Model of an ion on its carrier and first blue sideband with a Stark term: bounds on ⟨a†a⟩

A doublet (σz = ±1, σ₊ = σ₋† = |↑⟩⟨↓|) couples to an untruncated oscillator a. In units of a's quantum,
H = a†a + 0.5σz + 0.25σz a†a + (σ₊ + σ₋) + (a†σ₊ + aσ₋).
Enclose ⟨a†a⟩ in the lowest of the states that H connects to |0,↑⟩ (no quanta).

Bounds are rounded outwards (lower ones down, upper ones up), and pivots are rounded down. Widths come from the printed numbers.

aσ₋ annihilates |0,↑⟩, and σ₋ and a†σ₊ alternately generate |0,↑⟩, |0,↓⟩, |1,↑⟩, |1,↓⟩, |2,↑⟩, …. In this chain d(n) = ⟨n|H|n⟩ and β(n) = ⟨n−1|H|n⟩², counting sites from 0.
|j,↑⟩: d(2j) = j + 0.5 + 0.25j = 1.25j + 0.5, β(2j) = j.
|j,↓⟩: d(2j+1) = j − 0.5 − 0.25j = 0.75j − 0.5, β(2j+1) = 1.
Thus d = 0.5, −0.5, 1.75, 0.25, 3, 1, 4.25, 1.75, … and β = 0, 1, 1, 1, 2, 1, 3, 1, ….

The lowest state is a trial state for H + εa†a, whose lowest level therefore obeys E(ε) ≤ E(0) + ε⟨a†a⟩. So E(0) is needed from above, and E(±ε) from below. The state ψ = (103, −200, 85, −72, 26, −14, 4, −1) has Σψ² = 63907 and Σdψ² = 5304.5 − 20000 + 12643.75 + 1296 + 2028 + 196 + 68 + 1.75 = 1538, and the links subtract 2(20600√1 + 17000√1 + 6120√1 + 1872√2 + 364√1 + 56√3 + 4√1) ≥ 93664.8, so ⟨H⟩ ≤ (1538 − 93664.8)/63907 ≤ −1.4415. Its own value of a†a, (7225 + 5184 + 1352 + 392 + 48 + 3)/63907 ≈ 0.222, is no bound.

For ε = 0.05, d(2j) = 1.3j + 0.5 and d(2j+1) = 0.8j − 0.5. For any weight q > 0, a link can lower the energy by at most qψ(n)² + (β/q)ψ(n−1)², by a completed square. So H ≥ diag R, with R(n) = d(n) − q(n) − β(n+1)/q(n+1) and q(0) = 0. The weights q(2j) = j and q(2j+1) = 1 give
R(2j) = 1.3j + 0.5 − j − 1 = 0.3j − 0.5,
R(2j+1) = 0.8j − 0.5 − 1 − 1 = 0.8j − 2.5.
Beyond site 7, R(n) ≥ R(8) = 0.7 ≥ x = −1.4311, so there the pivots of H − x, eliminated inwards by p(n) = d(n) − x − β(n+1)/p(n+1), are at least q(n). From q(8) = 4, rounding down:
p(7): 3.3311 − 4/4 → 2.3311
p(6): 5.8311 − 1/2.3311 → 5.4021
p(5): 2.5311 − 3/5.4021 → 1.9757
p(4): 4.5311 − 1/1.9757 → 4.0249
p(3): 1.7311 − 2/4.0249 → 1.2341
p(2): 3.2311 − 1/1.2341 → 2.4207
p(1): 0.9311 − 1/2.4207 → 0.5179
p(0): 1.9311 − 1/0.5179 → 0.0002
All are positive, so E(0.05) ≥ −1.4311.

For ε = −0.05, d(2j) = 1.2j + 0.5 and d(2j+1) = 0.7j − 0.5. The same q gives R(2j) = 0.2j − 0.5 and R(2j+1) = 0.7j − 2.5. Beyond site 7, R(n) ≥ R(8) = 0.3 ≥ x = −1.4536, and from q(8) = 4:
p(7): 3.0536 − 4/4 → 2.0536
p(6): 5.5536 − 1/2.0536 → 5.0666
p(5): 2.3536 − 3/5.0666 → 1.7614
p(4): 4.3536 − 1/1.7614 → 3.7858
p(3): 1.6536 − 2/3.7858 → 1.1253
p(2): 3.1536 − 1/1.1253 → 2.2649
p(1): 0.9536 − 1/2.2649 → 0.512
p(0): 1.9536 − 1/0.512 → 0.0004
So E(−0.05) ≥ −1.4536.

Hence ⟨a†a⟩ ≥ (−1.4311 + 1.4415)/0.05 = 0.208 and ⟨a†a⟩ ≤ (−1.4415 + 1.4536)/0.05 = 0.242. With more digits in the energies, and ⟨a†a⟩ ≈ 0.224 as the scale:
last site kept | ε | lower | upper | width/⟨a†a⟩
3 | ±0.1 | −0.65 | 1.38 | 9.1
3 | ±0.01 | −9.5 | 10.2 | 88
3 | ±0.001 | −98 | 99 | 879
7 | ±0.1 | 0.203 | 0.251 | 0.21
7 | ±0.01 | 0.217 | 0.232 | 0.067
7 | ±0.001 | 0.177 | 0.271 | 0.42
12 | ±0.1 | 0.203 | 0.250 | 0.21
12 | ±0.01 | 0.2217 | 0.2263 | 0.021
12 | ±0.001 | 0.22373 | 0.22420 | 0.0021

The curvature −E″(0) ≈ 0.45 adds about 0.45|ε| to the width at small ε, while errors in the energies are divided by |ε|. From the row with last site 12 and ε = ±0.001, 0.22373 ≤ ⟨a†a⟩ ≤ 0.22420.